A moment hierarchy for spins 3/2 on a polyhedron of 8 triangles and 9 hexagons

All 24 sites have spin s = 3/2. H = Σ J Sᵢ·Sⱼ over 39 bonds:
J = 1 on the path 1–2–…–24, 1–3, 1–12, 2–9, 3–5, 4–14, 4–15, 5–7, 6–17, 8–19, 10–21, 11–21, 13–24, 16–23, 18–20, 20–22, 22–24
It has 2.8×10¹⁴ states and 12 site symmetries. Enclose its ground-state energy E₀.

Bounds are rounded outwards (lower ones down, upper ones up). Gaps and percentages come from the printed bounds.

Luttinger–Tisza. As a matrix, J + diag(μ) ⪰ 0 for μ = 2 on {1…7,10,11,14,15,18…24} and 3 on {8,9,12,13,16,17}. Then H + ½Σ μSᵢ² is a sum of squares, and E₀ ≥ −½Σ μ s(s+1) = −½(18×2×3.75 + 6×3×3.75) ≥ −101.250. With s² instead, unentangled states have ⟨H⟩ ≥ −60.750.

Or split H into solvable pieces and their symmetry images, and add up the minima. S(A) sums the spins on the sites A:
  0.5 S₈·S(7,9,19) ≥ −0.5×(3/2)×(9/2 + 1) = −4.125 [6 images]
  0.5 S(1,2,3)² ≥ 0.5×(1/2)×(3/2) = 0.375; likewise S(4,14,15)², S(5,6,7)², S(10,11,21)², S(18,19,20)² and S(22,23,24)²
  0.5 S(3,4,5)² ≥ 0.5×(1/2)×(3/2) = 0.375; likewise S(20,21,22)²
  0.5 S₈·S(7,19) ≥ −0.5×(3/2)×(3 + 1) = −3; likewise S₉·S(2,10), S₁₂·S(1,11), S₁₃·S(14,24), S₁₆·S(15,23) and S₁₇·S(6,18)
Pairs in several pieces get their full J: 2×0.5 = 1 on 1–12, 8–9 (and pairs equivalent by symmetry). Subtract the squares' s(s+1) terms, 12×3.75 = 45. So E₀ ≥ −6×4.125 + 6×0.375 + 2×0.375 − 6×3 − 45 = −84.75. Luttinger–Tisza's optimum would make 0.5 S₈·S(7,9,19) ≈ −5.6, below its minimum.

Matrix-product states of spin 0 keeping 10, 30, 100 and 300 multiplets (77 s) certify E₀ ≤ −68.887, −71.425, −72.863 and −73.671. From below, minimize ⟨H⟩ over moments that obey ⟨O†O⟩ ≥ 0 for O in a growing span of operators, and two commutator conditions that any ground state meets. Quadratics are Sᵢ·Sⱼ, Sᵢ×Sⱼ and the symmetric traceless tensors SᵢᵃSⱼᵇ (also with i = j). Gaps are relative to the best trial energy, −73.671:
  the identity and the 24 spins, which is Luttinger–Tisza with the best μ (31 moments, <0.1 s): E₀ ≥ −101.250, gap 37%
  + quadratics on the 39 bonds (341 moments, 0.2 s): E₀ ≥ −78.088, gap 6.0%
  + quadratics on 105 pairs within distance 2 (1399 moments, 3 s): E₀ ≥ −77.398, gap 5.1%
  + ⟨[H, Sᵢ·Sⱼ×Sₖ]⟩ = 0 on connected sites (1399 moments, 3 s): E₀ ≥ −77.397, gap 5.1%
  + ⟨[O†, [H, O]]⟩ ≥ 0 on bonds (1399 moments, 3 s): E₀ ≥ −77.277, gap 4.9%
So −3.2199 ≤ E₀/24 ≤ −3.0696. Entanglement gains at least −60.75 + 73.671 = 12.921, and the enclosure's width, 3.606, is 28% of that.

The quadratics gain 23.852 in reaching −77.398. That bound falls to −79.256 (8% of the gain lost) without Sᵢ·Sⱼ, falls to −93.510 (68% of the gain lost) without Sᵢ×Sⱼ and barely changes without the tensors.

Uncertified mean ⟨Sᵢ·Sⱼ⟩ in the last relaxation (trial state in brackets), for 87 of the 276 pairs:
  distance 1: −1.63 (−1.56) on 6 pairs like 1–2, −1.51 (−1.41) on 12 pairs like 1–3, −2.73 (−2.61) on 12 pairs like 1–12, −1.54 (−1.43) on 6 pairs like 3–4, −2.44 (−2.50) on 3 pairs like 8–9
  distance 2: 0.94 (0.96) on 12 pairs like 1–4, 0.21 (0.02) on 12 pairs like 1–5
  distance 3: −1.19 (−0.82) on 6 pairs like 1–6
  distance 4: −1.06 (−0.83) on 12 pairs like 1–16
  distance 5: −1.13 (−0.79) on 6 pairs like 1–18
The pieces' gap of 15% arises as the trial state's unrounded correlations give 0.5 S₈·S(7,9,19) ≈ −3.86 against −4.125, 0.5 S(1,2,3)² ≈ 1.25 against 0.375, 0.5 S(3,4,5)² ≈ 1.33 against 0.375 and 0.5 S₈·S(7,19) ≈ −2.61 against −3.

With ⟨H⟩ at most the trial energy, quadratics and commutators certify that in any ground state ⟨Sᵢ·Sⱼ⟩, averaged over the 12 pairs like 1–3, is in [−2.42, −0.52], out of [−3.75, 2.25]. Likewise S(S+1) ≤ 38.9, so the total spin is at most 5.